Spin-3/2 Ising model on the Shastry–Sutherland lattice, with J₁, J₂, h and D

The infinite Shastry–Sutherland lattice has sites (1,−2), (−2,−1), (2,1), (−1,2), repeated with periods (6,0) and (0,6), with metric R² = x² + y². Each site has a doubled spin S = ±1 or ±3, and H = Σ J SᵢSⱼ + Σ D Sᵢ² − Σ h Sᵢ, counting each pair once, with couplings labelled by symmetry class.

class | R² | example | pairs per site
1 | 8 | (4,−1) to (2,1) | 1/2
2 | 10 | (2,1) to (−1,2) | 2

Bound the ground-state energy per site, E₀, for (J₁, J₂, h, D) = (3, 1, 17, 2), (8, 1, 30, 2), (3, 1, 5, 1), (4, 1, 6, 1), (5, −2, 2, 2), (5, 2, 1, 3) and (5, 4, 34, 5).

With spatial averages M = ⟨S⟩, Q = ⟨S²⟩ and C = ⟨SᵢSⱼ⟩, the energy per site is E = (1/2)J₁C₁ + 2J₂C₂ − hM + DQ. An inequality that holds in every state of a small cluster can be averaged over all the cluster's symmetry images. That makes it a linear constraint on these moments in any configuration, periodic or not. Below, a, b, c, … are the values on a cluster's sites, in order, and brackets give the classes of their pairs. Each step adds a constraint that the last optimum violates, and minimizes E again. The steps were picked from a wider search, with the final certificate known.

For (3, 1, 17, 2), E = −17M + 2Q + (3/2)C₁ + 2C₂. Term by term, E ≥ −161/2 at the moments (M, Q, C₁, C₂) = (3, 1, −9, −9).
On the site a (2,1), ⟨(a−2)²⟩ = 4 − 4M + Q ≥ 1, as the sum is odd, so L₁ = 3 − 4M + Q ≥ 0. It was −8 at the last optimum; now linear programming gives E ≥ −129/2 at (3, 9, −9, −9).
On (2,1), (−1,2) [in class 2], (a+b−3)² ≥ 1 gives L₂ = 4 − 6M + Q + C₂ ≥ 0. It was −14; now E ≥ −73/2 at (3, 9, −9, 5).
On (4,−1), (2,1) [in class 1], (a+b−3)² ≥ 1 gives L₃ = 4 − 6M + Q + C₁ ≥ 0. It was −14; now E ≥ −149/6 at (2/3, 9, −9, −9).
On the sites of L₂, (a+b−1)² ≥ 1 gives L₄ = −2M + Q + C₂ ≥ 0. It was −4/3; now E ≥ −47/2 at (1, 9, −7, −7).
On the sites of L₃, −3a − 3b + ab ≥ −9 in all 4² states, so L₅ = 9 − 6M + C₁ ≥ 0. It was −4; now E ≥ −35/2 at (1, 5, −3, −3).
On the triangle a (2,1), b (−1,2), c (1,4) [bc in class 1; ab, ac in 2], (a+b+c−4)² ≥ 1 gives L₆ = 15 − 24M + 3Q + 2C₁ + 4C₂ ≥ 0. It was −12; now E ≥ −27/2 at (2, 5, 3, 3).
On the sites of L₆, (a+b+c−6)² ≥ 1 gives L₇ = 35 − 36M + 3Q + 2C₁ + 4C₂ ≥ 0. It was −4; now E ≥ −77/6 at (5/3, 11/3, 7/3, 7/3).
The certificate is E + 77/6 = (1/2)L₃ + (1/3)L₆ + (1/6)L₇, in which no term is negative. From above, a search of periodic cells suggests S = +3 where y ≡ 1, 5 mod 9; otherwise S = +1 (12-site cell). Per cell SᵢSⱼ sums to 14 over 6 and 56 over 24 pairs, which matches the optimum, so E₀ = −77/6.
Relative to the ordering energy (a uniformly random configuration’s energy minus this one’s), 10 + 77/6 = 137/6, the gap went 296%, 226%, 104%, 53%, 47%, 20%, 2.9%, 0, and dropping one constraint reopens it to 2.9% (L₃), 16% (L₆) or 2.9% (L₇). For general couplings the multipliers are (2D − J₁ − J₂)/2 on L₁, (J₁ − 2J₂)/2 on L₃, (J₁ + 10J₂ − h + 4D)/12 on L₆ and (h − J₁ − 4J₂ − 4D)/12 on L₇. Varying h alone, the proof holds for 15 ≤ h ≤ 21. Below 15 the structure is beaten by S = +1 everywhere, with moments (1, 1, 1, 1). Above 21 it is beaten by S = +3 where y ≡ 2 mod 3; otherwise S = +1 (4-site cell), with moments (2, 5, 3, 4).

For (8, 1, 30, 2), E = −30M + 2Q + 4C₁ + 2C₂. With L₁ to L₇, E ≥ −32 at (5/3, 5, 1, 2).
The certificate is E + 32 = (1/2)L₃ + (5/2)L₅ + (1/2)L₆. Take S = +1 where y ≡ 4, 11 mod 18; S = −1 for 1, 5, 10, 14; otherwise S = +3 (12-site cell). Per cell SᵢSⱼ sums to −6 over 6 and 24 over 24 pairs, and the moments are (4/3, 5, −1, 1), so E₀ = −32.
Relative to the ordering energy, 10 + 32 = 42, dropping one constraint reopens the gap to 4.8% (L₃), 24% (L₅) or 13% (L₆). The simpler choice of S = +3 where y ≡ 2 mod 3; otherwise S = +1 (4-site cell) has moments (2, 5, 3, 4), so the certificate's nonzero term is L₆ = 4, and it lies (1/2)·4 = 2 above the lower bound.

For (3, 1, 5, 1), E = −5M + Q + (3/2)C₁ + 2C₂. With L₁ to L₇, E ≥ −41/2 at (−2/3, 23/3, −9, −9).
On the sites of L₆, (a+b+c−2)² ≥ 1 gives L₈ = 3 − 12M + 3Q + 2C₁ + 4C₂ ≥ 0. It was −20; now E ≥ −25/2 at (−2, 9, −9, −9).
On the sites of L₆, −4a − 6b − 6c + a² + 3b² + 3c² + 4ab + 4ac + 6bc ≥ −3 in all 4³ states, so L₉ = 3 − 16M + 7Q + 6C₁ + 8C₂ ≥ 0. It was −28; now E ≥ −81/10 at (3/5, 9, −27/5, −3).
On the sites of L₆, ab + ac + bc ≥ −9 in all 4³ states, so L₁₀ = 9 + C₁ + 2C₂ ≥ 0. It was −12/5; now E ≥ −43/6 at (2/3, 23/3, −5, −2).
The certificate is E + 43/6 = (1/3)L₅ + (5/36)L₈ + (1/12)L₉ + (7/18)L₁₀. Take S = +1 where y ≡ 4, 11 mod 18; S = −3 for 1, 5, 10, 14; otherwise S = +3 (12-site cell). Per cell SᵢSⱼ sums to −30 over 6 and −48 over 24 pairs, which matches the optimum, so E₀ = −43/6.
Relative to the ordering energy, 5 + 43/6 = 73/6, the gap went 110%, 44%, 7.7%, 0, and dropping one constraint reopens it to 11% (L₅), 2.1% (L₈), 11% (L₉) or 7.7% (L₁₀). As C₁ = −5 + (1/2)L₅ − (7/12)L₈ + (1/4)L₉ + (1/6)L₁₀, any configuration within ε of E₀ has −5 − (21/5)ε ≤ C₁ ≤ −5 + 3ε.

For (4, 1, 6, 1), E = −6M + Q + 2C₁ + 2C₂. With L₁ to L₁₀, E ≥ −75/7 at (0, 51/7, −9, 0).
On the sites of L₃, (a+b−1)² ≥ 1 gives L₁₁ = −2M + Q + C₁ ≥ 0. It was −12/7; now E ≥ −21/2 at (3/8, 15/2, −27/4, −9/8).
On a (5,−4), b (7,−2), c (4,−1), d (2,1), e (−1,2), f (1,4), add these lines, whose means follow the arrows:
  −6(a + b + e + f) − 18(c + d) → −60M
  3(a² + b² + c² + d² + e² + f²) → 18Q
  8(ab + ef) + 6cd → 22C₁
  6(ac + bc + de + df) → 24C₂
Over 4⁶ states the least sum is −60, so L₁₂ = 30 − 30M + 9Q + 11C₁ + 12C₂ ≥ 0. It was −3/2; now E ≥ −31/3 at (2/3, 23/3, −5, −2).
The certificate is E + 31/3 = (4/9)L₅ + (1/3)L₁₀ + (1/9)L₁₂. Take S = +1 where y ≡ 4, 11 mod 18; S = −3 for 1, 5, 10, 14; otherwise S = +3 (12-site cell). Per cell SᵢSⱼ sums to −30 over 6 and −48 over 24 pairs, which matches the optimum, so E₀ = −31/3.
Relative to the ordering energy, 5 + 31/3 = 46/3, the gap went 2.5%, 1.1%, 0, and dropping one constraint reopens it to 8.7% (L₅), 4.3% (L₁₀) or 1.1% (L₁₂). In this structure (1,4) and (4,11) and their periodic copies can each change at no cost, and no two share a term, so the residual entropy is at least (1/6) ln 2 per site.

For (5, −2, 2, 2), E = −2M + 2Q + (5/2)C₁ − 4C₂. With L₁ to L₁₂, E ≥ −93/2 at (−3, 3, −9, 9).
On the sites of L₂, (a−b+1)² ≥ 1 gives L₁₃ = Q − C₂ ≥ 0. It was −6; now E ≥ −81/2 at (0, 9, −9, 9).
On the sites of L₆, −ab − ac + bc ≥ −9 in all 4³ states, so L₁₄ = 9 + C₁ − 2C₂ ≥ 0. It was −18; now E ≥ −27/2 at (1, 11/3, −5/3, 11/3).
On a (5,−4), b (1,−2), c (7,−2), d (4,−1), e (2,1), f (−1,2), g (5,2), k (1,4), add:
  4(b + g) − 12(a + c + f + k) → −40M
  6(a² + c² + d² + e² + f² + k²) + b² + g² → 38Q
  16(ac + fk) + 12de → 44C₁
  −6(bd + be + dg + eg) − 12(ad + cd + ef + ek) → −72C₂
Over 4⁸ states the least sum is −126, so L₁₅ = 63 − 20M + 19Q + 22C₁ − 36C₂ ≥ 0. It was −56; now E ≥ −327/38 at (−3, 75/19, −9, 0).
On the sites of L₆, 3b² + 3c² − 2ab − 2ac + 6bc ≥ 0 in all 4³ states, so L₁₆ = 3Q + 3C₁ − 2C₂ ≥ 0. It was −288/19; now E ≥ −8 at (1/2, 7, −6, 3/2).
The certificate is E + 8 = (1/108)L₅ + (43/216)L₁₄ + (7/72)L₁₅ + (11/216)L₁₆. Take S = −3 where y ≡ 1, 2 mod 12; S = −1 for 5, 10; otherwise S = +3 (8-site cell). Per cell SᵢSⱼ sums to −24 over 4 and 24 over 16 pairs, which matches the optimum, so E₀ = −8.
Relative to the ordering energy, 10 + 8 = 18, the gap went 214%, 181%, 31%, 3.4%, 0, and dropping one constraint reopens it to 5.6% (L₁₄), 28% (L₁₅) or 3.4% (L₁₆). Dropping just L₅ costs nothing. The simpler choice of S = −3 where x ≡ 2 mod 3; otherwise S = +3 (4-site cell) has moments (0, 9, −9, 0), so the certificate's nonzero term is L₁₅ = 36, and it lies (7/72)·36 = 7/2 above the lower bound.

For (5, 2, 1, 3), E = −M + 3Q + (5/2)C₁ + 4C₂. With L₁ to L₁₆, E ≥ −29/2 at (−2, 1, −3, −3).
On the sites of L₆, (a+b+c)² ≥ 1 gives L₁₇ = −1 + 3Q + 2C₁ + 4C₂ ≥ 0. It was −16; now E ≥ −13/6 at (−1/9, 19/3, −59/9, −11/9).
On the sites of L₆, (a+2b+2c)² ≥ 1 gives L₁₈ = −1 + 9Q + 8C₁ + 8C₂ ≥ 0. It was −56/9; now E ≥ −19/12 at (1/12, 19/3, −5, −2).
On a (−1,−4), b (1,−2), c (−2,−1), d (4,−1), e (−4,1), f (2,1), g (−1,2), k (1,4), add:
  −8(a + d + e + k) − 12(b + c + f + g) → −80M
  7(b² + c² + f² + g²) + 5(a² + d² + e² + k²) → 48Q
  12(ab + ce + df + gk) → 48C₁
  8(ac + bc + bd + bf + cg + eg + fg + fk) → 64C₂
Over 4⁸ states the least sum is −64, so L₁₉ = 4 − 5M + 3Q + 3C₁ + 4C₂ ≥ 0. It was −5/12; now E ≥ −3/2 at (0, 19/3, −5, −2).
The certificate is E + 3/2 = (3/20)L₁₀ + (23/40)L₁₇ + (3/40)L₁₈ + (1/5)L₁₉. Take S = −1 where y ≡ 1 mod 9; S = +1 for 5; S = −3 for 2, 7; otherwise S = +3 (12-site cell). Per cell SᵢSⱼ sums to −30 over 6 and −48 over 24 pairs, which matches the optimum, so E₀ = −3/2.
Relative to the ordering energy, 15 + 3/2 = 33/2, the gap went 79%, 4.0%, 0.51%, 0, and dropping one constraint reopens it to 3.6% (L₁₀), 37% (L₁₇), 3.6% (L₁₈) or 0.51% (L₁₉). As C₁ = −5 + (1/2)L₁₀ − (3/4)L₁₇ + (1/4)L₁₈, any configuration within ε of E₀ has −5 − (30/23)ε ≤ C₁ ≤ −5 + (10/3)ε.

For (5, 4, 34, 5), E = −34M + 5Q + (5/2)C₁ + 8C₂. With L₁ to L₁₉, E ≥ −65/2 at (1, 9, 5, −7).
On the sites of L₂, −3a − 3b + ab ≥ −9 in all 4² states, so L₂₀ = 9 − 6M + C₂ ≥ 0. It was −4; now E ≥ −51/2 at (1, 5, 3, −3).
On the sites of L₆, −10a − 7b − 7c + 2a² + b² + c² + 3ab + 3ac + 2bc ≥ −12 in all 4³ states, so L₂₁ = 6 − 12M + 2Q + C₁ + 3C₂ ≥ 0. It was −2; now E ≥ −125/6 at (4/3, 5, 3, −1).
On a cluster of 8 sites, optimized weights (not listed), checked on all 4⁸ states, give L₂₂ = 87 − 102M + 10Q + 5C₁ + 20C₂ ≥ 0. It was −4; now E ≥ −41/2 at (1, 5, 5, −3).
The certificate is E + 41/2 = (1/12)L₂₀ + (25/12)L₂₁ + (1/12)L₂₂. Take S = −3 where y ≡ 1, 5 mod 9; otherwise S = +3 (12-site cell). Per cell SᵢSⱼ sums to −18 over 6 and −72 over 24 pairs, and the moments are (1, 9, −3, −3), so E₀ = −41/2.
Relative to the ordering energy, 25 + 41/2 = 91/2, the gap went 26%, 11%, 0.73%, 0, and dropping one constraint reopens it to 0.21% (L₂₀), 5.9% (L₂₁) or 0.73% (L₂₂). The simpler choice of S = +1 everywhere has moments (1, 1, 1, 1), so the certificate's nonzero terms are L₂₀ = 4 and L₂₂ = 20, and it lies (1/12)·4 + (1/12)·20 = 2 above the lower bound.

The searches whose results were kept took 0.6 s.